Weighted Anderson clusters for a spin-(½, 1) Heisenberg strip with two sites, one pentagon and one hexagon per cell

Each cell n ∈ ℤ has spins aₙ and bₙ of lengths ½ and 1 (ħ = 1), and

H = Σₙ [2 aₙ·aₙ₊₁ + aₙ·bₙ₊₁ + bₙ·aₙ₊₂].

Bound the ground-state energy per cell, e, by sharing each coupling among its copies in a finite cluster, equally and then optimally.

Gaps come from the printed, rounded bounds. A tiny safety margin can put a bound just below a level that is a round number.

If the translates of K add up to H, then e is at least K's lowest level. All bounds are verified and rounded outwards. On the consecutive sites a₁, b₁, a₂, b₂, a₃ (written a₁…a₃), equal shares give

K = a₁·a₂ + a₂·a₃ + a₁·b₂ + b₁·a₃.

The sectors of K begin at −2.273 for total spin ½ (6 multiplets), −2.4541 for 3/2 (7), −0.707 for 5/2 (4) and 1.5 for 7/2 (1). The lowest is a root of 16λ⁴ + 32λ³ − 32λ² − 36λ − 3. So e ≥ −2.455.

On b₁…b₄, equal shares give

K = a₂·a₃ + a₃·a₄ + (1/2) (a₂·b₃ + a₃·b₄ + b₁·a₃ + b₂·a₄).

The lowest sectors of K begin at −2.1762 for total spin ½ (30 multiplets), −2.113 for 3/2 (42), −1.990 for 5/2 (34) and −1.628 for 7/2 (18). So e ≥ −2.177.

The lowest multiplet has ⟨a₂·b₃⟩ = −0.89 and ⟨a₃·b₄⟩ = −0.64; ⟨b₁·a₃⟩ = −0.64 and ⟨b₂·a₄⟩ = −0.89. To first order, moving part of a positive coupling to a copy with a higher mean raises the level. Optimizing and rounding gives

K = a₂·a₃ + a₃·a₄ + a₃·b₄ + b₁·a₃.

The lowest sectors of K begin at −2.00000 for total spin ½, −2.00000 for 3/2, −2 for 5/2, −2 for 7/2 and −2 for 9/2. So e ≥ −2.00001. These shares leave b₂ and b₃ out altogether. This cluster's −2 in the table below was confirmed in exact arithmetic.

Matrix-product states of bond dimension χ give e ≤ −1.423 (χ = 2), −1.615 (χ = 4), −1.698 (χ = 8), −1.708 (χ = 16), −1.713 (χ = 32) and −1.715 (χ = 48). For 8 of the 13 clusters tried, picked by their results, the table has the lower bound with equal shares, that level's total spin, and the bound with optimized shares. A gap is the distance to −1.715 as a fraction of |e| ≈ 1.715.

cluster | spins | states | equal shares | total spin | gap | optimized | gap | time
a₁…a₃ | 5 | 72 | −2.455 | 3/2 | 43% | −2.455 | 43% | 0.01 s
a₁…b₃ | 6 | 216 | −2.390 | ½ | 39% | −2.365 | 38% | 0.05 s
b₁…b₄ | 7 | 648 | −2.177 | ½ | 27% | −2 | 17% | 0.1 s
a₁…b₄ | 8 | 1296 | −2.077 | 1 | 21% | −1.943 | 13% | 0.2 s
a₁…a₅ | 9 | 2592 | −2.071 | 3/2 | 21% | −1.904 | 11% | 0.3 s
b₁…b₅ | 9 | 3888 | −1.974 | 0 | 15% | −1.929 | 12% | 0.3 s
a₁…b₅ | 10 | 7776 | −1.981 | ½ | 16% | −1.882 | 9.7% | 0.8 s
a₁…a₆ | 11 | 15552 | −1.969 | 2 | 15% | −1.863 | 8.6% | 4 s

So −1.863 ≤ e ≤ −1.715. The lower bound comes from the row a₁…a₆, by a separate certificate that is not printed. Optimized, a₁…b₄ already beats the −1.969 of eleven spins with equal shares. On a₁…a₅ optimizing gains 0.167. With the rest kept equal, reweighting aₙ·aₙ₊₁ alone recovers 11% of the unrounded gain; aₙ·bₙ₊₁ and bₙ·aₙ₊₂ alone, 24% (separate gains need not add up).

On a₁…a₆, the rounded shares below, listed from left to right, prove e ≥ −1.864. This cluster's −1.863 in the table above uses the shares before rounding. At the optimum, some state of the lowest level gives all copies of a term one mean. The means are uncertified.

term | copies' means at equal shares | new shares | common mean at the optimum | trial state
aₙ·aₙ₊₁ | −0.33, −0.26, −0.01, −0.26, −0.33 | 0.17, 0.47, 0.72, 0.47, 0.17 | −0.254 | −0.202
aₙ·bₙ₊₁ | −0.85, −0.77, −0.65, −0.72 | 0.11, 0.06, 0.44, 0.39 | −0.678 | −0.656
bₙ·aₙ₊₂ | −0.72, −0.65, −0.77, −0.85 | 0.39, 0.44, 0.06, 0.11 | −0.678 | −0.656

Periodic rings have the uncertified energies per cell −1.2548 for 4 cells (above [−1.863, −1.715]), −1.6967 for 5 (above) and −1.7580 for 6 (inside).

With coupling J on aₙ·bₙ₊₁ and bₙ·aₙ₊₂, the cluster b₁…b₄ has these rounded best shares. The upper bounds use χ ≤ 16.

J | equal-share bound | shares of aₙ·aₙ₊₁ | aₙ·bₙ₊₁ | bₙ·aₙ₊₂ | e ≥ | e ≤
0.25 | −1.203 | 1, 1 | 0, 0.25 | 0.25, 0 | −1.145 | −0.921
0.5 | −1.478 | 1, 1 | 0, 0.5 | 0.5, 0 | −1.383 | −1.121
1.5 | −2.970 | 1, 1 | 0, 1.5 | 1.5, 0 | −2.691 | −2.386
2 | −3.801 | 1, 1 | 0, 2 | 2, 0 | −3.408 | −3.086